Cutting planes from counting electrons and coupling spins: 8 electrons in 7 orbitals of aniline

Aniline (C₆H₇N, SMILES Nc1ccccc1, with its heavy atoms numbered from the left). Bond lengths in Å: C2–C3, C5–C6, C2–C7 1.39; C3–C4, C6–C7 1.38; C3–H10 1.08. We keep 8 electrons in 7 localized RHF/6-31G orbitals, and freeze the other 42. Filled in the mean field: 1 = σ(C3–H10), 2 = sp(N), 3 = π(C2–C3–C4), 4 = π(C2–C7–C6). Empty: 5 = πy*(C5–C6–C7), 6 = π*(C3–C2–C7), 7 = σ*(C3–H10).

H = Σ h_pq E_pq + ½ Σ (pq|rs)(E_pq E_rs − δ_qr E_ps), where E_pq = a_p†a_q + b_p†b_q, and a and b annihilate up and down electrons. Our bounds are for this finite model, defined by these rounded integrals, with h_pq = h_qp, (pq|rs) = (qp|rs) = (rs|pq) and all others zero. Repulsion integrals under 12 were replaced by their mean field. All energies are in millihartree.
h11 = −2878, h22 = −2354, h33 = −2416, h44 = −2058, h55 = −1449, h66 = −2083, h77 = −1974, h12 = 1, h17 = −194, h23 = 32, h24 = 58, h25 = −15, h26 = −26, h34 = −177, h35 = 126, h36 = −37, h45 = −88, h46 = 155, h56 = 87
(11|11) = 689, (11|22) = 205, (11|33) = 375, (11|44) = 186, (11|55) = 175, (11|66) = 294, (11|77) = 647, (22|22) = 652, (22|33) = 211, (22|44) = 211, (22|55) = 160, (22|66) = 308, (22|77) = 200, (33|33) = 401, (33|44) = 248, (33|55) = 231, (33|66) = 339, (33|77) = 376, (44|44) = 401, (44|55) = 355, (44|66) = 339, (44|77) = 189, (55|55) = 442, (55|66) = 261, (55|77) = 178, (66|66) = 448, (66|77) = 296, (77|77) = 656
(13|13) = 20, (17|17) = 160, (26|26) = 36, (34|34) = 24, (35|35) = 22, (36|36) = 63, (37|37) = 13, (45|45) = 73, (46|46) = 63, (56|56) = 28
(11|23) = 13, (11|26) = 19, (11|34) = 12, (11|35) = −55, (11|36) = 73, (11|46) = −30, (11|56) = −31, (22|25) = 15, (22|26) = −97, (22|34) = 35, (22|36) = −39, (22|45) = 24, (22|46) = −39, (33|17) = 78, (33|26) = 28, (33|34) = 14, (33|35) = −40, (33|36) = 37, (33|46) = −37, (33|56) = −22, (44|17) = 27, (44|26) = 28, (44|34) = 14, (44|35) = 22, (44|36) = −37, (44|45) = 40, (44|46) = 37, (44|56) = 49, (55|17) = 26, (55|26) = 23, (55|34) = −22, (55|35) = 43, (55|45) = −39, (55|46) = 43, (55|56) = 19, (66|17) = 55, (66|23) = −12, (66|24) = −12, (66|26) = 28, (66|34) = 52, (66|35) = −19, (66|36) = −50, (66|45) = 45, (66|46) = −50, (66|56) = 19, (77|23) = 13, (77|26) = 20, (77|34) = 12, (77|35) = −54, (77|36) = 73, (77|46) = −30, (77|56) = −31
(13|16) = 14, (13|37) = 14, (17|35) = −15, (17|36) = 25, (23|36) = 14, (24|46) = 14, (34|36) = −22, (34|45) = 20, (34|46) = −22, (35|36) = −16, (35|45) = −16, (35|46) = 12, (36|46) = 21, (36|56) = −18, (45|46) = 18, (45|56) = 27, (46|56) = 22

How far can a lower bound on the energy E of the lowest singlet be raised by linear inequalities that can be derived by hand, with no new matrix conditions? The variational 2-RDM (two-electron reduced density matrix) lower bound, or bootstrap, is a semidefinite program. Its unknowns are the one- and two-body moments (expectation values), and it minimizes ⟨H⟩ under conditions that the true state meets. The moments that it finds, the minimizer, need not be those of any state. They can be taken real, and averaged over spin rotations. We start with the sum rules ⟨N⟩ = 8, ⟨E_pq N⟩ = 8⟨E_pq⟩ and ⟨S²⟩ = 0, and with ⟨O†O⟩ ≥ 0 for every O that removes two electrons (the P condition), adds two (Q) or moves one (G). At each step we try several further conditions, and keep the cheapest that gains at least two thirds as much as the best.

For orbital 1, say, n1 = E11, m1 = 2 − n1, S1 is its spin, and z1, s1 and d1 project on zero, single and double occupation. A configuration lists the number of electrons in each orbital. The upper bound comes from a truncated configuration-interaction (CI) trial state, here CISDT (up to three electrons moved from 2222000), at −11648.232. Its main configurations, with their weights rounded down, are 2222000 96.9%, 0222002 0.73%, 2220200 0.60%, 2202020 0.42%, 2220020 0.29%, 2211200 0.15%. We build several such states with the help of full CI, which is affordable here, and pick one with a small error. Full CI also guides the search, by showing how much is left to gain. Numbers are computed in floating point unless they are called proved. Proved bounds are rounded outwards. Unproved energies and gains can be off by 1 in their last digit, as we round them so that they add up. Working uses the printed numbers, an expectation value given without working uses the unrounded moments, and a 0 may be a small number rounded.

Step 1. P, Q and G give −11651.184, which leaves a gap of 2.952. We show a few of the moments, rounded, in units of 10⁻⁵. We mostly pick ones that differ a lot from the trial state's, or that a test below depends on.
moment | meaning | trial state | minimizer
d7 | σ*(C3–H10) doubly occupied | 735 | 832
m1m4 | holes in σ(C3–H10) times holes in π(C2–C7–C6) | 2 | 1954
m1n7 | holes in σ(C3–H10) times electrons in σ*(C3–H10) | 3037 | 3329
m3n7 | holes in π(C2–C3–C4) times electrons in σ*(C3–H10) | 130 | 1470
m4n7 | holes in π(C2–C7–C6) times electrons in σ*(C3–H10) | 3 | 2081
S1·S7 | spin correlation of σ(C3–H10) and σ*(C3–H10) | −84 | −100
E54² | a pair from π(C2–C7–C6) to πy*(C5–C6–C7) | −15374 | −17908
Against the trial state, the minimizer changes the terms of H that move no electrons by +5.31. Among the others, it saves most on moving a pair from π(C2–C7–C6) to πy*(C5–C6–C7) (−1.85), then a pair from π(C2–C3–C4) to π*(C3–C2–C7) (−1.34), then a pair from σ(C3–H10) to σ*(C3–H10) (−1.10).
With K = n5 + n6 + n7 electrons excited, ⟨K(K − 1)⟩/⟨K⟩ would be 1 for double excitations alone. It is 0.99 in the trial state and 2.25 in the minimizer, whose excitations come in larger bunches.

To find the numbered tests, we scan thousands of simple inequalities at the minimizer, and pick a few that it breaks, favouring short ones with a large estimated gain. For contrast, we sometimes add one that it meets.

(1) An odd number of electrons in σ(C3–H10), π(C2–C3–C4) and σ*(C3–H10) leaves a net spin. With Y = m1 + m3 − n7 − 1 and T = S1 + S3 + S7, Y + 2Tz is odd, so its square is at least 1, and averaging over rotations gives 3Y² + 4T² ≥ 3.
⟨Y²⟩ = ⟨1 − m1 − m3 + 3 n7 + 2 z1 + 2 z3 + 2 d7 + 2 m1m3 − 2 m1n7 − 2 m3n7⟩ = 100000 − 1732 − 2487 + 3(1771) + 2(779) + 2(890) + 2(832) + 2(970) − 2(3329) − 2(1470) = 98438
⟨T²⟩ = ⟨¾ s1 + ¾ s3 + ¾ s7 + 2 S1·S3 + 2 S1·S7 + 2 S3·S7⟩ = ¾(173) + ¾(707) + ¾(107) + 2(56) + 2(−100) + 2(−73) ≈ 506
⟨3Y² + 4T² − 3⟩ = 3(98438) + 4(506) − 300000 = −2662, which is impossible. The trial state gives 0.4.

(2) The spin of σ(C3–H10) can couple to σ*(C3–H10) only while that holds one electron, and S1·S7 is −¾ in a singlet and ¼ in a triplet. So S1·S7 ≥ −¾ s7.
⟨¾ s7 + S1·S7⟩ = ¾(107) + (−100) = −19.75, which is impossible. The trial state gives 0.1.

(3) W = 3 S1·S7 + S3·S7 vanishes unless σ*(C3–H10) has an unpaired electron. If only orbital 1 has one too, W ≥ −9/4, and if only 3 has, W ≥ −¾. If both have, W is 1 in the quartet and −1 ± ½√7 in the doublets. So, rounding down, W ≥ −(19/8) s7.
⟨(19/8) s7 + 3 S1·S7 + S3·S7⟩ = (19/8)(107) + 3(−100) + (−73) ≈ −119, which is impossible. The trial state gives 15.3.

(4) Let F be the part of H on σ(C3–H10) and π(C2–C7–C6), with the mean field of electrons outside (2 in orbital 2, 2 in orbital 3), which makes h11 = −1738, h44 = −1164 and h14 = 0.
Diagonalizing it for each number of electrons and spin that can occur there, and rounding down to eighths, shows that F is at least: (0, 0) 0, (1, ½) −1738, (2, 0) −2787, (2, 1) −2716, (3, ½) −3579, (4, 0) −3970.
With X = n1 + n4 − 4 and T = S1 + S4, it follows that F ≥ L = −3970 − 190 X + 200 X² − 192 T². This is a subsystem constraint.
As plain numbers, the minimizer has ⟨F⟩ = −3933.601, ⟨X⟩ = −0.04449, ⟨X²⟩ = 0.12432 and ⟨T²⟩ = 0.00273, so ⟨F − L⟩ = −3933.601 + 3970 + 190(−0.04449) − 200(0.12432) + 192(0.00273) ≈ 3.606, so it holds. The trial state gives 7.45.

A condition's cost is its number of Lagrange multipliers: one for an equation or inequality, and r(r + 1)/2 for each spin block with r rows, which makes 3724 for P, Q and G. Its gain is the rise in the bound when we add it and solve again.
condition | cost | gain
(1) alone | 1 | 0.222
(2) alone | 1 | 0.026
(3) alone | 1 | 0.024
(1), (2) and (3) | 3 | 0.245
(1) for every choice of orbitals | 35 | 0.222
(2) for every choice of orbitals | 42 | 0.030
(3) for every choice of orbitals | 210 | 0.036
We keep (1) alone, and the gap falls to 2.730.

Step 2.
moment | meaning | trial state | minimizer
d7 | σ*(C3–H10) doubly occupied | 735 | 832
m1m4 | holes in σ(C3–H10) times holes in π(C2–C7–C6) | 2 | 1734
m4n7 | holes in π(C2–C7–C6) times electrons in σ*(C3–H10) | 3 | 1712
S1·S3 | spin correlation of σ(C3–H10) and π(C2–C3–C4) | −1 | 112
E54² | a pair from π(C2–C7–C6) to πy*(C5–C6–C7) | −15374 | −17708
⟨K(K − 1)⟩/⟨K⟩ is 2.23, against 0.99 in the trial state.

(5) W = 3 S1·S7 − S4·S7 vanishes unless σ*(C3–H10) has an unpaired electron. If only orbital 1 has one too, W ≥ −9/4, and if only 4 has, W ≥ −¼. If both have, W is ½ in the quartet and −½ ± ½√13 in the doublets. So, rounding down, W ≥ −(19/8) s7.
⟨(19/8) s7 + 3 S1·S7 − S4·S7⟩ = (19/8)(98) + 3(−97) − 28 ≈ −86, which is impossible. The trial state gives 14.3.

(6) The spin of π(C2–C3–C4) can couple to σ(C3–H10) only while that holds one electron. So S1·S3 ≤ ¼ s1.
⟨¼ s1 − S1·S3⟩ = ¼(179) − 112 ≈ −67, which is impossible. The trial state gives 29.3. Mixing in 67/96.3 ≈ 70% of the trial state would repair it, so alone it can close at most that much of the gap.

(7) An odd number of electrons in πy*(C5–C6–C7) leaves a net spin. With Y = n5 − 1 and T = 2 S1 + S5 + 2 S7, Y + 2Tz is odd, so 3Y² + 4T² ≥ 3.
⟨Y²⟩ = ⟨1 − n5 + 2 d5⟩ = 100000 − 2600 + 2(1040) = 99480
⟨T²⟩ = ⟨3 s1 + ¾ s5 + 3 s7 + 4 S1·S5 + 8 S1·S7 + 4 S5·S7⟩ = 3(179) + ¾(520) + 3(98) + 4(−80) + 8(−97) + 4(25) = 225
⟨3Y² + 4T² − 3⟩ = 3(99480) + 4(225) − 300000 = −660, which is impossible. The trial state gives 1.6.

condition | cost | gain
(5) alone | 1 | 0.012
(6) alone | 1 | 0.007
(7) alone | 1 | 0.017
(5), (6) and (7) | 3 | 0.032
(6) for every choice of orbitals | 42 | 0.009
(2) for every choice of orbitals | 42 | 0.031
(7) for every choice of orbitals | 105 | 0.023
(5) for every choice of orbitals | 210 | 0.033
(3) for every choice of orbitals | 210 | 0.032
We keep (5), (6) and (7), and the gap falls to 2.698.

Step 3.
moment | meaning | trial state | minimizer
d7 | σ*(C3–H10) doubly occupied | 735 | 825
m1m4 | holes in σ(C3–H10) times holes in π(C2–C7–C6) | 2 | 1693
m4n7 | holes in π(C2–C7–C6) times electrons in σ*(C3–H10) | 3 | 1645
S1·S7 | spin correlation of σ(C3–H10) and σ*(C3–H10) | −84 | −99
E54² | a pair from π(C2–C7–C6) to πy*(C5–C6–C7) | −15374 | −17706
⟨K(K − 1)⟩/⟨K⟩ is 2.25, against 0.99 in the trial state.

(8) W = 3 S1·S7 + S2·S7 vanishes unless σ*(C3–H10) has an unpaired electron. If only orbital 1 has one too, W ≥ −9/4, and if only 2 has, W ≥ −¾. If both have, W is 1 in the quartet and −1 ± ½√7 in the doublets. So, rounding down, W ≥ −(19/8) s7.
⟨(19/8) s7 + 3 S1·S7 + S2·S7⟩ = (19/8)(107) + 3(−99) + (−2) ≈ −45, which is impossible. The trial state gives 14.3. So alone it can close at most 45/59.3 ≈ 76% of the gap.

A triangle inequality says that the probabilities of an occupation pattern on three spin orbitals and of its opposite have a nonnegative sum.
condition | cost | gain
(8) alone | 1 | 0.015
(2) for every choice of orbitals | 42 | 0.027
(8) for every choice of orbitals | 210 | 0.022
(3) for every choice of orbitals | 210 | 0.022
all triangle inequalities | 728 | 0.054
We keep all triangle inequalities, and the gap falls to 2.644.

One more scan finds no promising inequality that differs much from the earlier tests, so we stop.

Erdahl's T1 condition is ⟨O†O + OO†⟩ ≥ 0 for any sum O of products of three annihilators. The three-body terms cancel. T2 is like T1, but for products of a creator followed by two annihilators. T2′ extends T2 by letting each of its two squares add its own single annihilators, on any of the same orbitals, to O.
These three additions cost 732, and close 10% of the gap. Leaving out each addition in turn would lose 0.000, 0.002 and 0.054. So (1) could now be dropped. For comparison, P, Q and G would leave 0.992 with all of T1 at a cost of 6958, or 0.709 with all of T2′ at a cost of 74781. On top of all of T2′, our inequalities would add next to nothing.

For the conditions that we kept, the Lagrange multipliers write H as a constant plus terms with nonnegative expectation values (a sum-of-squares certificate, too long to print). Rounding them and the trial state, checking in exact arithmetic and rounding the result outwards proves −11650.877 ≤ E ≤ −11648.232.
Evaluating the certificate in the trial state shows where the remaining gap is, rounded so as to add up: 0.509 in P, 0.634 in Q, 1.485 in G, 0.003 in (5), (6) and (7) and 0.013 in all triangle inequalities. The other condition has under 0.001. Full CI gives −11648.913, so 0.681 of the gap is the trial state's own error.